A one-dimensional cluster A₂B₂ with contact forces

The real line holds two bosons A of mass 9 and two bosons B of mass 4. H = Σpᵢ²/2mᵢ + Σgᵢⱼδ(xᵢ − xⱼ) over six pairs (ħ = 1), where g(AA) = −3, g(AB) = −1 and g(BB) = −1. Is A₂B₂ stable, and where is the bottom E of its spectrum?

Decimal bounds, including those on the margin of stability, are rounded outwards (lower ones down, upper ones up). Percentages come from the printed bounds.

A pair of reduced mass μ has the cusp exp(−κ|x|), with κ = −μg: κ(AA) = 3 × 9/2 = 27/2, κ(AB) = 1 × 36/13 = 36/13 and κ(BB) = 1 × 2 = 2. So A₂ is bound at −½ × 27/2 × 3 = −81/4, AB is bound at −½ × 36/13 × 1 = −18/13 and B₂ is bound at −½ × 2 × 1 = −1.

Hall–Post: the internal kinetic energy is the sum of the pairs' relative ones with weights (mᵢ + mⱼ)/26, and each weight divides that pair's energy. That gives E ≥ −(81/4)/(9/13) − 4 × (18/13)/(1/2) − 1/(4/13) = −1133/26 ≥ −43.5770.

Barta: E is at least the least Hψ/ψ of any positive ψ. The product ψ of the six cusps cancels every δ, and decays in each gap at the rate a = Σκ of the pairs spanning it. With vᵢ = −∂ᵢ ln ψ/mᵢ, the four orderings up to reflection have
ordering | a | v | Hψ/ψ = −Σ½mv² | probability
AABB | 495/26, 144/13, 98/13 | −55/26, 23/26, 23/26, 49/26 | −27225/1352 − 4761/1352 − 529/338 − 2401/338 = −1681/52 | 0.4356
ABAB | 495/26, 547/26, 98/13 | −55/26, −1/2, 3/2, 49/26 | −27225/1352 − 1/2 − 81/8 − 2401/338 = −1969/52 | 0.2294
ABBA | 495/26, 547/26, 495/26 | −55/26, −1/2, 1/2, 55/26 | −27225/1352 − 1/2 − 1/2 − 27225/1352 = −27901/676 | 0.0454
BAAB | 98/13, 547/26, 98/13 | −49/26, −3/2, 3/2, 49/26 | −2401/338 − 81/8 − 81/8 − 2401/338 = −23293/676 | 0.2896
The least value, in ABBA, proves E ≥ −27901/676 ≥ −41.2737. The probabilities go as 1/Πa, halved for ABBA and BAAB with no separate mirror image, and averaging with their unrounded values gives E ≤ −34.6203.

The v need not be a gradient. Squaring ∂ᵢ + mᵢvᵢ proves E ≥ −max Σ½mv² whenever the separation speeds of two neighbours, before and after their exchange, add up to at least −2g: 6 for AA, 2 for AB and 2 for BB. The optimum rounds to this, with v reversed and negated in mirror images.
ordering | v | Σ½mv²
AABB | −2.18, 0.82, 1.03, 2.03 | 34.7752
ABAB | −2.03, −0.43, 1.36, 1.92 | 34.60985
ABBA | −1.94, −0.5, 0.5, 1.94 | 34.8724
BAAB | −1.9, −1.5, 1.5, 1.9 | 34.69
In AABB, for instance, AA has 2 × 3 = 6, AB has 0.21 + 1.79 = 2 with ABAB and BB has 2 × 1 = 2. Hence E ≥ −34.8724.

For an upper bound, let the rate in a gap depend freely on the two groups that it separates: a = 19 for A–AB₂, 7.8 for B–A₂B, 11.8 for A₂–B₂ and 20.9 for AB–AB.
ordering | probability | v | Σ½mv² | contacts Σga
AABB | 0.4223 | −19/9, 0.8, 1, 1.95 | 32.54 | −57 − 11.8 − 7.8 = −76.6
ABAB | 0.2384 | −19/9, −0.475, 131/90, 1.95 | 37.65 | −19 − 20.9 − 7.8 = −47.7
ABBA | 0.0489 | −19/9, −0.475, 0.475, 19/9 | 41.01 | −19 − 20.9 − 19 = −58.9
BAAB | 0.2904 | −1.95, −131/90, 131/90, 1.95 | 34.28 | −7.8 − 62.7 − 7.8 = −78.3
The unrounded entries give E ≤ −34.6605, and sums of 3, 8 and 24 such functions, with identical particles told apart and then symmetrized, give −34.6697, −34.6812 and −34.6838 (1.0 s).

Against E ≤ −34.6838, relative gaps are 26% for Hall–Post, 19% for Barta and 0.089% for the unrounded v, whose bound is −34.7145 (10 ms). Uncertified, the optimum's multipliers (and the trial state) give probability 0.403 (0.414) to AABB, 0.296 (0.295) to BAAB and 0.246 (0.240) to ABAB, the trial state's three likeliest orderings, while ⟨δ⟩ is 14.15 (14.13) for AA, 5.66 (5.66) for AB and 4.33 (4.31) for BB.

The same bound on the fragments gives thresholds of at least −25.6263 for B + A₂B, −85/4 for A₂ + B₂, at least −5.0269 for A + AB₂ and −36/13 for AB + AB. So A₂B₂ is stable, by at least 9.0575, or about 26% of |E|.